Proving the ground-state spin of a seven-site cluster with 10 bonds as a hopping varies

The seven sites have one orbital each, and the 10 bonds are 1–2–3–4–5, 6–7, 1–4, 2–5, 2–6, 2–7 and 4–6. The Hamiltonian is H = −t Σ hᵢⱼ + U Σ nᵢ↑nᵢ↓, where hᵢⱼ = Σσ (c†ᵢσ cⱼσ + h.c.) hops along a bond. Here t = −1 and U = 8, so energies are in units of |t|.

Let H(λ) be this Hamiltonian with the hopping on 2–6 multiplied by λ. E(S) is the finite model's lowest energy with six electrons and total spin S. Which spin is lowest at each point of 1.6 ≤ λ ≤ 2.4?

Lower bounds are rounded down, intervals where the spin is proved are rounded inwards, and those that contain a crossing outwards. Percentages come from the printed intervals.

Values on a grid prove nothing in between, but each E is a minimum of functions linear in λ, and so is concave. It therefore lies above the chord through any two lower bounds, between their points, and below the straight line ⟨H(λ)⟩ of any one trial state, whose slope is that state's hopping energy on the scaled bonds per unit λ. The lower bounds below come from verified Cholesky factorizations (the numbers of multiplets are 588 for S = 1 and 140 for S = 2; 0.5 s in all), and the lines from the lowest state at each point, rounded upwards.

λ | E(1) ≥ | line above E(1) | E(2) ≥ | line above E(2) | other spins ≥
1.6 | −4.4617 | −3.2936 − 0.73λ | −4.3745 | −2.7896 − 0.9904λ | −4.4220
2 | −4.8150 | −2.83 − 0.9924λ | −4.7951 | −2.5712 − 1.1118λ | −4.7868
2.2 | −5.0217 | −2.6605 − 1.0732λ | −5.0234 | −2.4472 − 1.1709λ | −4.9812
2.4 | −5.2443 | −2.4776 − 1.1527λ | −5.2634 | −2.3145 − 1.2286λ | −5.1834

The lines above E(1) from λ = 1.6 and 2 meet at λ ≈ 1.76677, at a height of −4.5833. The nearest rival chord, under the other spins, is at −4.5741 there and clears both ends too, so S = 1 on that whole interval. Between λ = 2.2 and 2, the chord under E(1) minus the line −2.4472 − 1.1709λ above E(2) goes from 0.00148 to −0.0260, which gives S = 2 from 2.2 down to 2.190. The points were chosen one at a time, each near the middle of a long stretch that was still open. Using every interval's chords and the lines from its two ends, they decide this much:

point added | proved | share of the range left open
1.6 and 2.4 | S = 1 on (1.6, 1.778); S = 2 on (2.325, 2.4) | 68%
2 | S = 1 on (1.6, 2.11); S = 2 on (2.279, 2.4) | 21%
2.2 | S = 1 on (1.6, 2.172); S = 2 on (2.19, 2.4) | 2.3%

The triplet and the quintet cross somewhere in 2.172 ≤ λ ≤ 2.190. At λ = 2.2 their lines' slopes are −1.0732 and −1.1709, so raising λ favours the quintet.